Anharmonic zero-point energy of bromoborane

In dimensionless normal coordinates q ∈ ℝ⁶, without rotational and Coriolis terms, model bromoborane (SMILES BBr) by H = Σωᵢ(pᵢ² + qᵢ²)/2 + V₃ + V₄ + 4Σqᵢ⁶, with pᵢ = −i∂ᵢ. In cm⁻¹, ω₁ = 2747 (B–H stretch), ω₂ = 2630 (B–H stretch), ω₃ = 1202 (bend), ω₄ = 974 (bend), ω₅ = 818 (bend) and ω₆ = 677 (B–Br stretch), and

V₃ = −564q₁²q₂ + 48q₁²q₃ − 357q₁q₃q₅ − 178q₂³ + 113q₂q₃² + 195q₂q₄² + 218q₂q₅² − 17q₃³ + 40q₃q₅² − 21q₅²q₆ − 35q₆³,
V₄ = 18q₁⁴ + 102q₁²q₂² − 58q₁²q₃² − 75q₁²q₄² − 71q₁²q₅² + 238q₁q₂q₃q₅ + 16(q₂⁴ + q₄²q₅²) − 47q₂²q₃² − 67q₂²q₄² − 69q₂²q₅² + 1.4q₂²q₆² + 2.8q₃⁴ + 10q₃²q₄² + 40q₃²q₅² + 1.7q₃²q₆² + 9q₄⁴ − 0.91q₄²q₆² + 12q₅⁴ + 0.51q₅²q₆² + 2.5q₆⁴.

These are the leading terms, rounded, of a fit to B3LYP/def2-TZVPP gradients, and the sextic wall is added by hand. Bound the lowest eigenvalue E. All claims are about this model, not about experiment.

Bounds, including any figure marked "at least", are rounded outwards (lower ones down, upper ones up), and the threshold for t is rounded up. Widths and percentages come from the printed numbers.

The wall is needed. Without it, the potential along q = t(0, 1, 1, 0, 0, 0) is 1916t² − 82t³ − 28.2t⁴, negative beyond t = 6.92, so a wave packet moved out there has arbitrarily low energy.

The harmonic ground state has energy 4524, plus ¾(18 + 16 + 2.8 + 9 + 12 + 2.5) + ¼(102 − 58 − 75 − 71 − 47 − 67 − 69 + 1.4 + 10 + 40 + 1.7 + 16 − 0.91 + 0.51) = −8.85 from V₄ and 45 from the wall. So E ≤ 4560.15. At second order, V₃'s mean slopes lower this by 286²/5260 + 18.5²/2404 + 63²/1354 = 18.624, and its three-quantum states by 22.425 (9.789 from q₁²q₂). The result, 4519.101, is no bound.

For polynomials Wᵢ(q), ‖(∂ᵢ + Wᵢ)ψ‖² ≥ 0 says that pᵢ² ≥ ∂ᵢWᵢ − Wᵢ². So E ≥ L if the potential plus Σωᵢ(∂ᵢWᵢ − Wᵢ²)/2 − L is a sum of squares. A semidefinite program finds W and Gram matrices of sizes 36, 26, 14 and 8, which are then made exact and checked. The slack is the distance from L to the best upper bound, 4518.81, relative to the 41.3 by which the harmonic state lies above that.

terms in Wᵢ | coefficients | L | slack | time
linear | 17 | 2580.1 | 4690% | 800 ms
linear, and qᵢ², qᵢ³ | 26 | 3570.1 | 2300% | 600 ms
any quadratic (without qᵢ³) | 62 | 3265.4 | 3030% | 600 ms
cubic in qᵢ and one other mode | 102 | 4372.1 | 355% | 700 ms
any cubic | 174 | 4496.1 | 55% | 1.2 s

Ritz's method gives E ≤ 4540.52 with up to 2 quanta (28 states), 4519.29 with up to 4 quanta (210 states), 4518.92 with up to 6 quanta (924 states) and 4518.81 with up to 10 quanta (8008 states).

The last certificate's largest terms are

W₁ ≈ 0.994q₁ − 0.137q₁q₂ − 0.062q₃q₅ + 0.025q₂q₃q₅
W₂ ≈ 0.993q₂ − 0.088 − 0.065q₂² − 0.065q₁²
W₃ ≈ 1.001q₃ − 0.081q₁q₅ + 0.053q₂q₃ + 0.038q₁q₂q₅
W₄ ≈ 1.009q₄ + 0.1q₂q₄ − 0.049q₁²q₄ − 0.028q₂²q₄
W₅ ≈ 0.981q₅ + 0.135q₂q₅ − 0.106q₁q₃ + 0.055q₁q₂q₃
W₆ ≈ 1.014q₆ − 0.059 − 0.048q₆² + 0.019q₆³

To first order, −564q₁²q₂ calls for 2·(−564)/8124 = −0.14 as the coefficient of q₁q₂ in W₁; the optimum has −0.14. The dual program is a relaxation: it minimizes the energy over moments of q that obey just these inequalities. The next table gives the fall in L when one Wᵢ alone is kept linear, and uncertified moments for linear W / cubic W / the best Ritz state.

mode | loss | ⟨q⟩ | ⟨q²⟩ | ⟨q⁴⟩
1 (2747) | 76 | 0 | 0.851 / 0.520 / 0.512 | 7.10 / 0.78 / 0.78
2 (2630) | 120 | −0.202 / 0.108 / 0.105 | 0.895 / 0.531 / 0.521 | 7.61 / 0.82 / 0.82
3 (1202) | 11 | −0.056 / −0.016 / −0.016 | 1.204 / 0.501 / 0.492 | 14.14 / 0.76 / 0.71
4 (974) | 7.4 | 0 | 0.910 / 0.502 / 0.492 | 8.09 / 0.76 / 0.71
5 (818) | 8.2 | 0 | 1.329 / 0.494 / 0.484 | 17.25 / 0.75 / 0.69
6 (677) | 14 | 0.071 / 0.083 / 0.077 | 0.516 / 0.491 / 0.481 | 0.82 / 0.72 / 0.68

Of the first row's slack, the second row (one-mode terms) removes 51%, and the fourth (those and pairs of modes) 92%. For this model of bromoborane, 4496.1 ≤ E ≤ 4518.81, a width of 0.50% of E. The harmonic value 4524 is too high by at least 5.1, and the second-order one is too high by at least 0.29. With the wall raised from 4, the same methods give [4549, 4595] (width 46) at 12 and [4699, 4790] (width 91) at 40.

Gaps and ratios use the printed bounds unless stated. Intermediate decimals and uncertified values are each rounded from full precision, but the second-order result uses the printed terms. The final lower bound is the row 'any cubic', and needs its whole certificate, not just the terms printed.